From D towards DQG, one inequality at a time: ClCF, (4e, 4o)

The model geometry is Cs, with these bond lengths in Å: C–F 1.29; C–Cl 1.74. Angle: Cl–C–F 107°. H is the Coulomb Hamiltonian of 4 electrons in the 4 natural orbitals of a ¹A′ CASSCF/cc-pVDZ solution, with 14 inner orbitals (12 a′, 2 a″) kept full. This finite model is defined by its integrals in double precision, and its lower bounds say nothing about the continuum.

Orbitals (Cs labels; main atomic weights; outer means beyond the valence shells):
1 (a″): F 2pπ
2 (a′): σ(C–F); F 2p 69%, C 2p 26%
3 (a′): σ*(C–F); C 2p 43%, F 2p 18%, non-valence 17%
4 (a″): partly outer

The determinant Φ with occupations |2200⟩ lies at −596.7112 hartree. E is H's lowest singlet eigenvalue, in millihartree (mEh) from there, and −E will be called the correlation energy. Starting from the D lower bound, how much does each short violated inequality of type Q or G buy?

Energy bounds are rounded outwards (lower ones down, upper ones up). The gaps and percentages that follow come from the printed numbers.

⟨H⟩ is linear in the one- and two-electron density matrices (the moments), so its minimum under conditions that every state obeys is a lower bound, here certified in interval arithmetic. The minimizing moments are called the optimum. With annihilators a, occupations n = a†a and their total N, ⟨B†B⟩ ≥ 0 for any linear combination B of monomials aa (D), a†a† (Q) or a†a (G). The moments are spin-invariant, and obey the sum rules ⟨X(N − 4)⟩ = ⟨XS_z⟩ = 0 for X = 1 or a†a.

Full CI (12 ¹A′ functions) gives a state Ψ with the leading weights |2200⟩ 0.977, |1111⟩ 0.0099, |2020⟩ 0.0064, |0202⟩ 0.0060 and occupations 1.977, 1.977, 0.024, 0.023. Ψ proves E ≤ −62.492 and is numerically exact, so a lower bound's gap to that is its own slack. D gives E ≥ −323.4, a gap of 418% of the correlation energy, and DQG gives E ≥ −63.387 (1.4%, in 0.06 s). Each step below finds a few monomials that expose a violation in the last optimum, imposes the condition on all their combinations (a small block of its matrix), and minimizes again. Progress is given as a share of the way from D to DQG. Moments are uncertified, and those of the D optimum include the occupations 1.919, 1.913, 0.087, 0.081.

Step 1. The optimum violates G on orbitals 1 [F 2pπ] and 2 [σ(C–F)]. For B = a†₁↑a₂↓, B†B = (1−n₁↑)n₂↓ = n₂↓ − n₁↑n₂↓ has the mean 0.008 in Ψ, but −0.948 in that optimum. Then E ≥ −292.3, up by 31.1, and 12% of the way.

Step 2. The optimum violates G on orbitals 1 [F 2pπ] and 2 [σ(C–F)]. Take B₁ = a†₂↑a₁↓ and B₂ = a†₁↑a₂↓.
rounded mean of | Ψ | after step 1
B₁†B₁ = n₁↓(1−n₂↑) = n₁↓ − n₁↓n₂↑ | 0.008 | 0.001
B₂†B₂ = (1−n₁↑)n₂↓ = n₂↓ − n₁↑n₂↓ | 0.008 | 0.000
B₁†B₂ = a†₁↓a₂↑a†₁↑a₂↓ = −a†₁↑a†₁↓a₂↓a₂↑ | −0.002 | 0.947
In the last column B₂ has a mean square of about zero, which by Cauchy–Schwarz leaves no room for such a cross term. For B = B₁ − B₂, ⟨B†B⟩ = 0.001 + 0.000 − 2×0.947 = −1.893, against 0.020 in Ψ. Then E ≥ −225.6, up by 66.7, and 38% of the way.

Step 3. The optimum violates Q on orbitals 1 [F 2pπ] and 4 [partly outer]. Take B₁ = a†₁↑a†₁↓ and B₂ = a†₁↑a†₄↓.
rounded mean of | Ψ | after step 2
B₁†B₁ = (1−n₁↑)(1−n₁↓) = 1 − n₁↑ − n₁↓ + n₁↑n₁↓ | 0.006 | 0.033
B₂†B₂ = (1−n₁↑)(1−n₄↓) = 1 − n₁↑ − n₄↓ + n₁↑n₄↓ | 0.005 | 0.004
B₁†B₂ = −(1 − n₁↑)a†₄↓a₁↓ | 0.001 | 0.078
In the last column the cross term's size exceeds the Cauchy–Schwarz limit √(0.033×0.004) = 0.011. For B = B₁ − B₂, ⟨B†B⟩ = 0.033 + 0.004 − 2×0.078 = −0.119, against 0.009 in Ψ. Then E ≥ −215.8, up by 9.8, and 41% of the way.

Step 4. The optimum violates G on orbital 2 [σ(C–F)]. For B = a†₂↑a₂↓, B†B = (1−n₂↑)n₂↓ = n₂↓ − n₂↑n₂↓ has the mean 0.005 in Ψ, but −0.024 in that optimum. Then E ≥ −215.6, up by 0.2, and 41% of the way.

Step 5. The optimum violates G on orbitals 1 [F 2pπ], 2 [σ(C–F)], 3 [σ*(C–F)] and 4 [partly outer]. Take B₁ = a†₄↑a₁↑, B₂ = a†₃↓a₂↓ and B₃ = a†₂↑a₃↑.
rounded mean of | Ψ | after step 4
B₁†B₁ = n₁↑(1−n₄↑) = n₁↑ − n₁↑n₄↑ | 0.988 | 0.954
B₂†B₂ = n₂↓(1−n₃↓) = n₂↓ − n₂↓n₃↓ | 0.988 | 0.954
B₃†B₃ = (1−n₂↑)n₃↑ = n₃↑ − n₂↑n₃↑ | 0.011 | 0.043
B₁†B₂ = a†₁↑a₄↑a†₃↓a₂↓ = −a†₁↑a†₃↓a₄↑a₂↓ | 0.007 | 0.001
B₁†B₃ = a†₁↑a₄↑a†₂↑a₃↑ = −a†₁↑a†₂↑a₄↑a₃↑ | −0.042 | −0.202
B₂†B₃ = a†₂↓a₃↓a†₂↑a₃↑ = a†₂↑a†₂↓a₃↓a₃↑ | −0.080 | −0.208
For B = B₁ + B₂ + 4B₃, the last column gives ⟨B†B⟩ = 0.954 + 0.954 + 16×0.043 + 2×0.001 − 8×0.202 − 8×0.208 = −0.682, against 1.190 in Ψ. Then E ≥ −180.8, up by 34.8, and 55% of the way.

Step 6. The optimum violates G on orbitals 1 [F 2pπ], 2 [σ(C–F)] and 3 [σ*(C–F)]. Take B₁ = a†₁↑a₃↓ and B₂ = a†₁↑a₂↓.
rounded mean of | Ψ | after step 5
B₁†B₁ = (1−n₁↑)n₃↓ = n₃↓ − n₁↑n₃↓ | 0.003 | 0.018
B₂†B₂ = (1−n₁↑)n₂↓ = n₂↓ − n₁↑n₂↓ | 0.008 | 0.000
B₁†B₂ = (1 − n₁↑)a†₃↓a₂↓ | −0.001 | −0.068
In the last column B₂ has a mean square of about zero, which by Cauchy–Schwarz leaves no room for such a cross term. For B = B₁ + B₂, ⟨B†B⟩ = 0.018 + 0.000 − 2×0.068 = −0.118, against 0.009 in Ψ. Then E ≥ −173.4, up by 7.4, and 58% of the way.

Step 7. The optimum violates G on orbitals 1 [F 2pπ], 2 [σ(C–F)] and 3 [σ*(C–F)]. Take B₁ = a†₁↑a₃↑ and B₂ = a†₂↓a₁↓.
rounded mean of | Ψ | after step 6
B₁†B₁ = (1−n₁↑)n₃↑ = n₃↑ − n₁↑n₃↑ | 0.002 | 0.026
B₂†B₂ = n₁↓(1−n₂↓) = n₁↓ − n₁↓n₂↓ | 0.010 | 0.012
B₁†B₂ = a†₃↑a₁↑a†₂↓a₁↓ = −a†₂↓a†₃↑a₁↓a₁↑ | 0.000 | 0.066
In the last column the cross term's size exceeds the Cauchy–Schwarz limit √(0.026×0.012) = 0.018. For B = B₁ − B₂, ⟨B†B⟩ = 0.026 + 0.012 − 2×0.066 = −0.094, against 0.012 in Ψ. Then E ≥ −171.6, up by 1.8, and 58% of the way.

Step 8. The optimum violates G on orbitals 1 [F 2pπ], 2 [σ(C–F)], 3 [σ*(C–F)] and 4 [partly outer]. Take B₁ = a†₄↓a₁↓, B₂ = a†₁↑a₄↑ and B₃ = a†₂↑a₃↑.
rounded mean of | Ψ | after step 7
B₁†B₁ = n₁↓(1−n₄↓) = n₁↓ − n₁↓n₄↓ | 0.988 | 0.959
B₂†B₂ = (1−n₁↑)n₄↑ = n₄↑ − n₁↑n₄↑ | 0.011 | 0.041
B₃†B₃ = (1−n₂↑)n₃↑ = n₃↑ − n₂↑n₃↑ | 0.011 | 0.037
B₁†B₂ = a†₁↓a₄↓a†₁↑a₄↑ = a†₁↑a†₁↓a₄↓a₄↑ | −0.077 | −0.153
B₁†B₃ = a†₁↓a₄↓a†₂↑a₃↑ = −a†₁↓a†₂↑a₄↓a₃↑ | −0.055 | −0.208
B₂†B₃ = a†₄↑a₁↑a†₂↑a₃↑ = −a†₂↑a†₄↑a₃↑a₁↑ | 0.009 | −0.013
For B = B₁ + 2B₂ + 2B₃, the last column gives ⟨B†B⟩ = 0.959 + 4×0.041 + 4×0.037 − 4×0.153 − 4×0.208 − 8×0.013 = −0.277, against 0.620 in Ψ. Then E ≥ −153.7, up by 17.9, and 65% of the way.

Step 9. The optimum violates G on orbitals 1 [F 2pπ], 2 [σ(C–F)], 3 [σ*(C–F)] and 4 [partly outer]. Take B₁ = a†₄↑a₂↓ and B₂ = a†₁↑a₃↓.
rounded mean of | Ψ | after step 8
B₁†B₁ = n₂↓(1−n₄↑) = n₂↓ − n₂↓n₄↑ | 0.980 | 0.947
B₂†B₂ = (1−n₁↑)n₃↓ = n₃↓ − n₁↑n₃↓ | 0.003 | 0.015
B₁†B₂ = a†₂↓a₄↑a†₁↑a₃↓ = a†₁↑a†₂↓a₄↑a₃↓ | 0.055 | 0.178
For B = B₁ − 4B₂, the last column gives ⟨B†B⟩ = 0.947 + 16×0.015 − 8×0.178 = −0.237, against 0.588 in Ψ. Then E ≥ −149.7, up by 4.0, and 67% of the way.

Step 10. The optimum violates G on orbitals 1 [F 2pπ], 2 [σ(C–F)] and 4 [partly outer]. Take B₁ = a†₂↓a₄↓ and B₂ = a†₁↑a₂↑.
rounded mean of | Ψ | after step 9
B₁†B₁ = (1−n₂↓)n₄↓ = n₄↓ − n₂↓n₄↓ | 0.002 | 0.022
B₂†B₂ = (1−n₁↑)n₂↑ = n₂↑ − n₁↑n₂↑ | 0.009 | 0.001
B₁†B₂ = a†₄↓a₂↓a†₁↑a₂↑ = a†₁↑a†₄↓a₂↓a₂↑ | 0.000 | 0.034
In the last column the cross term's size exceeds the Cauchy–Schwarz limit √(0.022×0.001) = 0.005. For B = B₁ − B₂, ⟨B†B⟩ = 0.022 + 0.001 − 2×0.034 = −0.045, against 0.011 in Ψ. Then E ≥ −149.3, up by 0.4, and 67% of the way.

Some later steps, taken in the same way:
step | type | the block's lowest eigenvalue | E ≥ | of the way | gap over −E
15 | G | −0.0093 | −135.2 | 72% | 116%
20 | G | −0.0054 | −128.3 | 75% | 105%
30 | G | −0.0014 | −122.3 | 77% | 96%
40 | Q | −0.00021 | −121.7 | 78% | 95%

At step 10, withdrawing the block of step 1, 2, 3, 4, 5, 6, 7, 8, 9 or 10 would cost under 0.1, 67.4, 14.0, 1.9, 36.0, 2.6, 2.9, 16.2, 4.2 or 0.4 mEh. After step 40, the whole matrices still have an eigenvalue of −0.013 in Q and −0.097 in G.